Ground state of 28 particles with the Yukawa repulsion exp(−2r)/r in a 3D harmonic trap

28 identical classical particles move in 3 dimensions, each with the energy U = ρ²/2 at distance ρ from the centre. Each of the 378 pairs adds v = exp(−2r)/r, with r the straight-line distance. Enclose the lowest energy E₀ over all configurations.

Bounds are rounded outwards (lower ones down, upper ones up). Gaps come from the printed bounds.

The tangent in r² at r = 1.65 gives v ≥ 0.070413 − 0.017653r² (rounded outwards). As Σ_pairs r² ≤ 28 Σρ², each particle is left with U − 0.494284ρ² ≥ 0, and E₀ ≥ 26.6.

The best of 600 numerical descents (point group C2), with its particles grouped by ρ, and with distances and energies from the unrounded positions:
particles | ρ | nearest r | ΣU | Σv within
4 | 0.56 to 0.58 | 0.93 | 0.6555 | 0.9901
24 | 1.33 to 1.49 | 0.97 to 1.03 | 24.1332 | 8.6847
Pairs between rows add 4.8069. The total, verified and rounded up, gives E₀ ≤ 39.271.

Let K(x, x′) = Σ_m K_m(ρ, ρ′) P_m(cos γ), with Legendre polynomials of the angle γ at the centre. If each K_m is a positive semidefinite form in a few functions of ρ, then Σ_ij K, with i = j included, is a sum of squares. Subtracting it and sharing the one-body terms among the pairs gives E₀ ≥ 378 min [v − 2K(x, x′) + W(x) + W(x′)] with W = [U − K(x, x)]/27. With functions adapted to the trial configuration above, a semidefinite program picks K at sampled positions, and the minimum is then bounded rigorously on small cells, and far out by the growth of U. Its dual, the relaxed optimum, is a pair distribution that no configuration need have. The table gives its (uncertified) particle count and mean ρ in zones cut midway between the rows above. Gaps are relative to 28a|v′(a)| = 11.8, with a = 0.985 the median nearest distance.
functions for m = 0, 1, … | relaxed optimum | lower bound | gap | seconds
3 1 1 1 | 18.75 at 0.9, 9.25 at 1.57 | 30.33 | 76% | 4.3
4 2 2 1 1 1 | 1.43 at 0.37, 26.57 at 1.29 | 36.25 | 26% | 4.9
5 3 3 2 2 1 1 1 | 4.99 at 0.68, 23.01 at 1.41 | 38.725 | 4.6% | 7.4
6 4 4 3 3 2 2 2 1 1 | 4.29 at 0.6, 23.71 at 1.42 | 39.146 | 1.1% | 10
7 5 5 4 4 3 3 2 2 2 1 1 1 | 4.29 at 0.6, 23.71 at 1.42 | 39.179 | 0.78% | 11

A harmonic costs nothing on a thin shell where its own sum vanishes. On the trial's largest row, the unrounded angles give Σ_ij P_m(cos γ) = 0.002, 8×10⁻⁵, 0.07, 0.27, 0.05, 0.72, 0.02, 55.22, 104.09, 18.93, 0.31, 10.99 for m = 1 to 12. Of the best kernel's gap of 0.092 (with shares from unrounded values), 15% is the trial's Σ_ij K, led by m = 4 (5%) and m = 6 (5%). Passing from sampled positions to whole cells loses 15%, and the rest is pairs above the minimum.

The number n of particles with ρ < 0.9375 is 4 in the trial and 4.29 in the best kernel's relaxed optimum. Once n is fixed, pairs with two, one or no particles there can have separate minima. For n = 4 a new kernel gives 6 × 0.101321 + 96 × 0.103248 + 276 × 0.103864 ≥ 39.186. One more kernel is made for n = 0 to 3 together and one for n = 5 to 28 together (24 s in all), and each n takes the best bound from any kernel, the earlier ones included:
n | E, at least
0 to 1 | 39.331
2 | 39.291
3 | 39.234
4 | 39.186
5 | 39.196
6 | 39.226
7 | 39.259
8 to 28 | 39.294
Bounds above 39.271 rule out all but n = 3 to 7 for a ground state. In all, 39.186 ≤ E₀ ≤ 39.271, a gap of 0.72% against the tangent's 107%.